The scattering parameter of the potential sech(r) in two dimensions, |m| = 1, bounded by its Born series

In the continuum in two dimensions, H = −∇² + g v(r) (ħ = 1, mass ½), with v(r) = sech(r). At zero energy and |m| = 1 the radial function R approaches r − a/r. How tightly do N Born terms confine a at g = 12 and g = −1.59, and what changes with |m| = 2?

Bounds are rounded outwards (lower ones down, upper ones up), as is the limit on the eigenvalues x, but coefficients in formulas go to the nearest. Percentages, except shares of μ, come from the printed numbers.

In the Born series a = m₀g − m₁g² + m₂g³ − …, each order inserts v and the zero-energy Green function min(r, s)/(2 max(r, s)) once more. Piecewise Taylor polynomials enclose these nested integrals in 0.5 s:

m₀ = ∫ r³ v dr/2 ≈ 5.933667
m₁ ≈ 2.151232, m₂ ≈ 1.002902, m₃ ≈ 0.4922842, m₄ ≈ 0.2448946, m₅ ≈ 0.1222889, m₆ ≈ 0.06113344

These are moments of a positive measure μ on the eigenvalues x of the Birman–Schwinger kernel K = √v (−∇²)⁻¹ √v, and a = ∫ g dμ/(1 + gx). Here Tr K ≈ 0.91597 and Tr K² ≈ 0.28169, which exceeds each x², so 0 < x < 1/1.88. For g > −1.88, Jensen's inequality for dμ shows that 5.93367g/(1 + 0.362547g) is below a for repulsion and above it for attraction. For x dμ it gives a ≤ 5.93367g − 2.15123g²/(1 + 0.466199g). For (1 − 1.88x)dμ, whose mean is (m₁ − 1.88m₂)/(m₀ − 1.88m₁) ≈ 0.140670, it gives a ≥ 2.56866g/(1 + 0.140670g) + 3.36501g/(1 + 25g/47). With m₀m₂ − m₁² ≈ 1.3231, m₀m₃ − m₁m₂ ≈ 0.76357 and m₁m₃ − m₂² ≈ 0.053204, the two-point Gauss rule sharpens the first formula to (5.93367g + 1.27317g²)/(1 + 0.577114g + 0.0402119g²). Decimals are shown rounded, while these formulas, the Born sums and the bounds use unrounded ones. The tables use such rules for N moments, fixing nodes at the ends of the range as needed (Radau, Lobatto), and gaps are relative to a as found by direct integration.

At g = 12 the series diverges, its radius being below m₀/m₁ ≈ 2.758:
N | Born sum | lower | upper | gap
1 | 71.20 | 9.6 | 71.3 | 318%
2 | −238.6 | 13.3 | 29.3 | 82%
3 | 1494 | 16.9 | 24.3 | 38%
4 | −8714 | 18.55 | 21.9 | 17%
5 | 52220 | 18.78 | 19.74 | 4.9%
6 | −312900 | 19.353 | 19.66 | 1.6%
7 | 1878000 | 19.364 | 19.419 | 0.28%
Direct integration (uncertified) gives 19.406, so the upper bound has 74% of the slack at N = 4.

At g = −1.59 the sector has no bound state, since 1.59 < 1.88:
N | Born sum | lower | upper | gap
1 | −9.435 | −61.2 | −9.4 | 152%
2 | −14.87 | −44.7 | −22.2 | 66%
3 | −18.90 | −40.0 | −30.4 | 28%
4 | −22.05 | −37.9 | −33.77 | 12%
5 | −24.54 | −35.4 | −34.146 | 3.7%
6 | −26.52 | −34.35 | −34.1825 | 0.49%
7 | −28.09 | −34.1930 | −34.184265 | 0.026%
Direct integration (uncertified) gives −34.184351, so the four-term sum misses by 35% and the Gauss rule by 1.2%.

With |m| = 2, R approaches r² − a/r²:
m₀ = ∫ r⁵ v dr/4 ≈ 59.92111
m₁ ≈ 3.707427, m₂ ≈ 0.4625384, m₃ ≈ 0.07007694
Now Tr K ≈ 0.45798 and Tr K² ≈ 0.039787, so 0 < x < 1/5. For g > −5, 49.7710g/(1 + 0.0337023g) + 10.1502g/(1 + g/5) ≤ a ≤ 59.9211g − 3.70743g²/(1 + 0.124760g). At g = 12 that is 461 ≤ a ≤ 506, around the integrated 482.1, a gap of 9.3% instead of 38%. The Gauss rule (59.9211g + 6.94763g²)/(1 + 0.177818g + 0.00328281g²) gives a ≥ 476.7. Numerically, the largest x is 1/5.843 instead of 1/1.999, and its share of μ 21% instead of 66%.